Two coupled potential curves

(a) A particle on the line with two internal states has H = −d²/dx² + [[V₁, C], [C, V₂]] (ħ²/2m = 1), with V₁ = x², V₂ = 9x² − 4x and C = 2x. Enclose its lowest energy E₀.
(b) As in (a), with V₂ = 9x² − 4x + 2.
(c) As in (a), with V₂ = 9x² − 4x + 4.

Bounds are rounded outwards (lower ones down, upper ones up). Gaps and percentages come from the rounded numbers as printed.

(a) Each channel obeys −d²/dx² ≥ W′ − W² with a W of its own. So with Uᵢ = Vᵢ + Wᵢ′ − Wᵢ², H ≥ E if U₁ > E and (U₁ − E)(U₂ − E) ≥ C² everywhere.

Take W₁ = W₂ = x, and E = −1/4. Then
  U₁ − E = 5/4
  U₂ − E = 8x² − 4x + 5/4
  (U₁ − E)(U₂ − E) − C² = 6x² − 5x + 25/16 = 4(x − 5/8)² + 2x²
so E₀ ≥ −1/4 = −0.25.

Take W₁ = x and W₂ = 3x/2 − 1, and E = 1/5. Then
  U₁ − E = 4/5
  U₂ − E = 27x²/4 − x + 3/10
  (U₁ − E)(U₂ − E) − C² = 7x²/5 − 4x/5 + 6/25 = (7/5)(x − 2/7)² + 22/175
so E₀ ≥ 1/5 = 0.2.

Upper bound. Put exp(−a(x − bᵢ)²/2) in channel i, with overlap exp(−a(b₁ − b₂)²/4). For a = 1, b₁ = 0 and b₂ = 1, the channels' energies are 1/2 + 1/2 = 1 and 1/2 + 9/2 + 5 = 10, and their coupling is e^(−1/4). So E₀ ≤ 11/2 − √((9/2)² + e^(−1/2)) < 0.94.

So 0.20 ≤ E₀ ≤ 0.94, a gap of 47% of the height above the lower adiabatic curve's minimum (1.56). Numerically (uncertified) E₀ ≈ 0.744. On the same scale the lower bounds −0.25 and 0.20 miss it by 64% and 35%, and the upper by 13%.

(b) Take W₁ = W₂ = 3x/4 − 1/8, and E = 7/16. Then
  U₁ − E = 7x²/16 + 3x/16 + 19/64 = (7/16)(x + 3/14)² + 31/112
  U₂ − E = 135x²/16 − 61x/16 + 147/64
  (U₁ − E)(U₂ − E) − C² = 945x⁴/256 − 11x³/128 − 617x²/512 − 359x/512 + 2793/4096 = (x − 1/2)²[(945/256)(x + 923/1890)² + 35171/60480] + (1/64)(x − 9/2)²
so E₀ ≥ 7/16 > 0.437.

Take W₁ = 2x/3 − 1/12 and W₂ = 5x/3 − 2/3, and E = 1/2. Then
  U₁ − E = 5x²/9 + x/9 + 23/144 = (5/9)(x + 1/10)² + 37/240
  U₂ − E = 56x²/9 − 16x/9 + 49/18
  (U₁ − E)(U₂ − E) − C² = 280x⁴/81 − 8x³/27 − 137x²/81 + x/54 + 1127/2592 = (x + 1/2)²[(280/81)(x − 19/35)² + 1963/16065] + (26/459)(x − 13/8)²
so E₀ ≥ 1/2 = 0.5.

For a = 1, b₁ = 0 and b₂ = 1, the channels' energies are 1/2 + 1/2 = 1 and 1/2 + 9/2 + 7 = 12, and their coupling is e^(−1/4). So E₀ ≤ 13/2 − √((11/2)² + e^(−1/2)) < 0.946.

So 0.500 ≤ E₀ ≤ 0.946, a gap of 45% of the height above the lower adiabatic curve's minimum (0.984). Numerically (uncertified) E₀ ≈ 0.8167. On the same scale the lower bounds 0.437 and 0.500 miss it by 39% and 32%, and the upper by 13%.

(c) Take W₁ = W₂ = 7x/8 − 1/16, and E = 2/3. Then
  U₁ − E = 15x²/64 + 7x/64 + 157/768 = (15/64)(x + 7/30)² + 23/120
  U₂ − E = 527x²/64 − 249x/64 + 3229/768
  (U₁ − E)(U₂ − E) − C² = 7905x⁴/4096 − 23x³/2048 − 43175x²/24576 − 8245x/24576 + 506953/589824 = (7905/4096)(x² − 23x/7905 − 11/20)² + (1681/15880)(x − 397/246)² + 163352x²/627657
so E₀ ≥ 2/3 > 0.666.

For a = 1, b₁ = 0 and b₂ = 1, the channels' energies are 1/2 + 1/2 = 1 and 1/2 + 9/2 + 9 = 14, and their coupling is e^(−1/4). So E₀ ≤ 15/2 − √((13/2)² + e^(−1/2)) < 0.954.

So 0.666 ≤ E₀ ≤ 0.954, a gap of 33% of the height above the lower adiabatic curve's minimum (0.861). Numerically (uncertified) E₀ ≈ 0.8511. On the same scale the lower bound misses it by 21%, and the upper by 12%.